Randomly frozen atoms in a harmonic ABB chain: the zero-point energy

Atoms of mass 1 on the infinite ABB chain (the pattern A, B, B repeats) have one displacement x each. An A site (1/3 of all) has 2 AB bonds, and a B site has 1 AB bond and 1 BB bond. A bond costs ½K(x_i − x_j)², with K = 1 (AB) and 1 (BB), and each site has a tether ½x². Independently, with probability 1/2, each A atom is frozen in place.
Bound the quantum ground-state energy per atom, e, with ħ = 1.

Bounds and ranges are rounded outwards (lower ends down, upper ends up). Gaps come from the printed bounds.

Let ξ = 1 or 0 be the factor on an A atom's inverse mass, so that ξ_k = ⟨ξᵏ⟩ = 1/2 for every k ≥ 1. With D the force-constant matrix in mass-weighted coordinates, e = ½ tr √D per atom. This is 0.8388 to 0.8389 if every ξ = 1. It is jointly concave in the ξ's and, as a trace norm, jointly convex in their square roots. By Jensen's inequality, the uniform crystal with ξ = 1/2 gives e ≤ 0.7574, and that with ξ = 1/4 = ⟨√ξ⟩² gives e ≥ 0.7006.

At most μ₀ = 5/6 mode per atom can have ω > 0. The moments μ_k = tr Dᵏ per atom are sums over closed walks on the atoms. Staying has the weight 3/m on A and 3/m on B, and stepping along a bond −K/m. Using one A atom j times brings a factor ξ_j:
μ₁ = 2 + ξ₁ = 5/2
μ₂ = 20/3 + (4/3)ξ₁ + 3ξ₂ = 53/6
μ₃ = 24 + 6ξ₁ + 6ξ₂ + 9ξ₃ = 69/2
μ₄ = 272/3 + (80/3)ξ₁ + (80/3)ξ₂ + 24ξ₃ + 27ξ₄ = 857/6
μ₅ = 352 + 120ξ₁ + 120ξ₂ + 110ξ₃ + 90ξ₄ + 81ξ₅ = 1225/2

Now 2e sums ω over the modes, and μ_k sums ω²ᵏ. By Hölder's inequality, e ≤ ½√(μ₀μ₁) ≤ 0.7217 and e ≥ ½√(μ₁³/μ₂) ≥ 0.6649. Polynomials that are nonnegative for ω ≥ 0 and have no odd power beyond ω, summed over the modes, do better:
(ω − 1.5)²(ω − 2)²(ω² + 7ω + 15.25) = ω⁶ − 15.5ω⁴ + 140.3125ω² − 257.25ω + 137.25 ≥ 0, so 514.5e ≤ 137.25μ₀ + 140.3125μ₁ − 15.5μ₂ + μ₃, or e ≤ 0.7051.
ω(ω − 1.5)²(ω − 2)²(244ω³ + 1708ω² + 4309ω + 4116) = 244ω⁸ − 3194ω⁶ + 16155.25ω⁴ − 47655ω² + 37044ω ≥ 0, so 74088e ≥ 47655μ₁ − 16155.25μ₂ + 3194μ₃ − 244μ₄, or e ≥ 0.6988.

Such polynomials with n double roots need the moments up to μ_2n, and the best roots are Gauss nodes. The moments are exact, from an expansion in the fluctuations of ξ with the listed number of terms.
n | μ_2n/μ_(2n−1) | terms | e ≥ | e ≤ | gap/upper bound | seconds from n − 1 to n
2 | 4.14 | 55 | 0.6999 | 0.7047 | 0.68% | 0.002
3 | 4.39 | 97 | 0.70337 | 0.70402 | 0.092% | 0.002
4 | 4.51 | 162 | 0.703883 | 0.703950 | 0.0095% | 0.002
5 | 4.60 | 261 | 0.703938 | 0.703945 | 0.00099% | 0.002
In all, 0.703938 ≤ e ≤ 0.703945.

At other probabilities, with n = 15:
probability | μ₁ | μ₂ | e ≥ | e ≤
0.1 | 2.9 | 317/30 | 0.811836 | 0.811837
0.25 | 2.75 | 119/12 | 0.771380 | 0.771381
0.75 | 2.25 | 7.75 | 0.636496 | 0.636497
0.9 | 2.1 | 7.1 | 0.596021 | 0.596022